Young-diagram inequalities for the SU(3) ladder with unequal diagonals

For each n ∈ ℤ, the sites aₙ and bₙ have three states (colours), P swaps two sites, and

H = Σₙ [4 [P(aₙ, aₙ₊₁) + P(bₙ, bₙ₊₁)] + 2 P(aₙ, bₙ) + 3 P(aₙ, bₙ₊₁) + 8 P(bₙ, aₙ₊₁)].

Bound the ground-state energy per cell, e, in exact rationals.

Bounds and percentage ranges are rounded outwards (lower ends down, upper ends up), but values after ≈ are rounded to the nearest. The gap and percentages come from the printed bounds.

Averaged over n, let x = ⟨P(aₙ, aₙ₊₁) + P(bₙ, bₙ₊₁)⟩/2, y = ⟨P(aₙ, bₙ)⟩, z = ⟨P(aₙ, bₙ₊₁)⟩ and u = ⟨P(bₙ, aₙ₊₁)⟩, so that e = 8x + 2y + 3z + 8u. A block here is two groups of sites, with one coupling inside each and one between them. The sum P(A) of all swaps in a group equals Σ(column − row) over the boxes of its Young diagram, which has at most three rows and is written by row lengths. The swaps across are P(A; B) = P(A ∪ B) − P(A) − P(B), and α⊗β → γ gives the diagrams of A, B and A ∪ B. A block's lowest level, averaged over its images under the lattice's symmetries, is a linear inequality on the means, and a linear program combines these.

Single bonds give x ≥ −1, y ≥ −1, z ≥ −1 and u ≥ −1, so e ≥ −8 − 2 − 3 − 8 = −21. Such blocks of three gain nothing in x, y, z and u alone.

Blocks of four sites:
- P(a₁, b₁, a₂, b₂) is least in [211], at −1 − 2 + 1 = −2, so 2x + 2y + z + u ≥ −2 (the last optimum had −6).
- P(a₁, b₁; a₂, b₂) is least for [11]⊗[2] → [211], at −2 + 1 − 1 = −2, tied with [2]⊗[11] → [211] and [2]⊗[2] → [22], so 2x + z + u ≥ −2 (was −4).
- P(b₁, a₃; a₂, b₂) is least for [11]⊗[2] → [211], at −2 + 1 − 1 = −2, tied with [2]⊗[11] → [211] and [2]⊗[2] → [22], so x + u ≥ −1 (was −2).
Then e = (2x + 2y + z + u) + 2(2x + z + u) + 2(x + u) + 3u ≥ −2 − 4 − 2 − 3 = −11. An optimal point is x = 0, y = 0, z = −1, u = −1.

Blocks of up to five sites:
- 2P(a₁, b₁, a₃; a₂, b₂) + P(a₂, b₂) is least for [21]⊗[2] → [221], at 2(−2 − 0 − 1) + 1 = −5, tied with [3]⊗[11] → [311], so 6x + y + 2z + 4u ≥ −5 (was −6).
- P(a₁, a₂; b₁, b₂) is least for [11]⊗[2] → [211], at −2 + 1 − 1 = −2, tied with [2]⊗[11] → [211] and [2]⊗[2] → [22], so 2y + z + u ≥ −2.
Then e = (4/3)(6x + y + 2z + 4u) + (1/3)(2y + z + u) + (7/3)u ≥ −20/3 − 2/3 − 7/3 = −29/3 ≈ −9.6667. An optimal point is x = 0, y = −1/3, z = −1/3, u = −1. Such blocks of six gain nothing in x, y, z and u alone.

Bring in the uncoupled p = ⟨P(bₙ, aₙ₊₂)⟩ and q = ⟨P(aₙ, aₙ₊₂) + P(bₙ, bₙ₊₂)⟩/2, which must cancel in the end:
- 3P(a₁, b₁, a₃; a₂, b₂) + P(a₁, b₁, a₃) + 3P(a₂, b₂) is least for [21]⊗[11] → [221], at 3(−2 − 0 + 1) + 0 + 3×(−1) = −6, tied with [21]⊗[2] → [221] and [3]⊗[11] → [311], so 9x + 4y + 3z + 6u + p + q ≥ −6.
- 2P(a₁, a₃; b₂) − P(a₁, a₃) is least for [11]⊗[1] → [111], at 2(−3 + 1) − (−1) = −3, tied with [2]⊗[1] → [21], so 2z + 2u − q ≥ −3.
- P(b₁, a₄; a₂, b₃) is least for [11]⊗[2] → [211], at −2 + 1 − 1 = −2, tied with [2]⊗[11] → [211] and [2]⊗[2] → [22], so u + q ≥ −1.
- P(b₁, a₃) is ±1, so p ≤ 1.
Then e = (2/23)(6x + y + 2z + 4u) + (11/23)(9x + 4y + 3z + 6u + p + q) + (73/23)(x + u) + (16/23)(2z + 2u − q) + (5/23)(u + q) − (11/23)p ≥ −10/23 − 66/23 − 73/23 − 48/23 − 5/23 − 11/23 = −213/23 ≈ −9.2609. An optimal point is x = −1/23, y = 5/23, z = −13/23, u = −22/23, p = 1, q = −1/23.

All two-group blocks of up to six among seven consecutive sites (ordered a₁, b₁, a₂, …), with 9 unknowns, give e ≥ −37/4 = −9.25 from 7 inequalities, a separate certificate that is not printed. The uncoupled p and q were picked with hindsight, by trying subsets of the means in this program's certificate.

From above, take products of antisymmetrized blocks. A swap is −1 inside one, and between blocks its mean is the chance of equal colours. Periods of 1, 2, 3 and 4 cells were searched.
- Single sites, repeated every two cells: give colour 1 to a₁, colour 2 to b₁ and colour 3 to a₂, b₂. Then x = 0, y = (0 + 1)/2 = 1/2, z = 0 and u = 0, so e ≤ 1.
- Pairs, repeated every three cells: antisymmetrize b₁a₂ in colours {1, 2}, b₂a₃ in colours {2, 3} and b₃a₄ in colours {1, 3}. Then x = 1/4, y = 1/4, z = 1/4 and u = −1, so e ≤ −19/4 = −4.75.
- Up to three sites, repeated every three cells: antisymmetrize a₁b₁a₂ in a singlet and b₂a₃b₃ in a singlet. Then x = (−2×1 + 4×1/3)/6 = −1/9, y = (−2×1 + 1/3)/3 = −5/9, z = 1/3 and u = (−2×1 + 1/3)/3 = −5/9, so e ≤ −49/9 ≈ −5.4444.

Numerically, weighted clusters of 9 sites certify e ≥ −7.291 (1 s), and a matrix-product state of bond dimension 32 certifies e ≤ −6.930 (4 s). The gap between the rational bounds −37/4 (from all two-group blocks) and −49/9 is 3.81, about 27% of the best upper bound's depth below the infinite-temperature energy of 7. By the numerical bounds, the rational lower bound's own error is 51 to 61% of that gap.

The matrix-product state has x = 0.0050, y = −0.0761, z = 0.1289, u = −0.9006, p = 0.3542 and q = 0.2818 (uncertified). Its excess over −213/23 is the sum of each inequality's slack times its multiplier:

inequality | slack | multiplier | product
6x + y + 2z + 4u ≥ −5 | 1.6093 | 2/23 | 0.1399
9x + 4y + 3z + 6u + p + q ≥ −6 | 1.3597 | 11/23 | 0.6503
x + u ≥ −1 | 0.1044 | 73/23 | 0.3314
2z + 2u − q ≥ −3 | 1.1748 | 16/23 | 0.8173
u + q ≥ −1 | 0.3812 | 5/23 | 0.0829
p ≤ 1 | 0.6458 | 11/23 | 0.3089

These products, from the rounded means, add up to 2.3307.

With coupling J on the u bonds, e = 8x + 2y + 3z + Ju. Keep to coupled pairs. Other blocks then matter too:
- P(a₁, b₂; b₁, a₂) is least for [11]⊗[2] → [211], at −2 + 1 − 1 = −2, tied with [2]⊗[11] → [211] and [2]⊗[2] → [22], so x + y ≥ −1.
- P(a₁, b₃; a₂, b₂) is least for [11]⊗[2] → [211], at −2 + 1 − 1 = −2, tied with [2]⊗[11] → [211] and [2]⊗[2] → [22], so x + z ≥ −1.
- 2P(a₁, b₁, b₃; a₂, b₂) + P(a₂, b₂) is least for [21]⊗[2] → [221], at 2(−2 − 0 − 1) + 1 = −5, tied with [3]⊗[11] → [311], so 6x + y + 4z + 2u ≥ −5.
- P(a₁, b₁, a₃, b₃; a₂, b₂) + P(a₂, b₂) is least for [22]⊗[2] → [222], at (−3 − 0 − 1) + 1 = −3, tied with [4]⊗[11] → [411], so 4x + y + 2z + 2u ≥ −3.

J | optimal x, y, z, u | e ≥
0 to 3 | −1, 0, 0, 1/2 | −8 + (1/2)J
3 to 9/2 | −1, 0, 1/2, 0 | −13/2
9/2 to 5 | −2/3, −1/3, 1/3, −1/3 | −5 − (1/3)J
5 to 16 | 0, −1/3, −1/3, −1 | −5/3 − J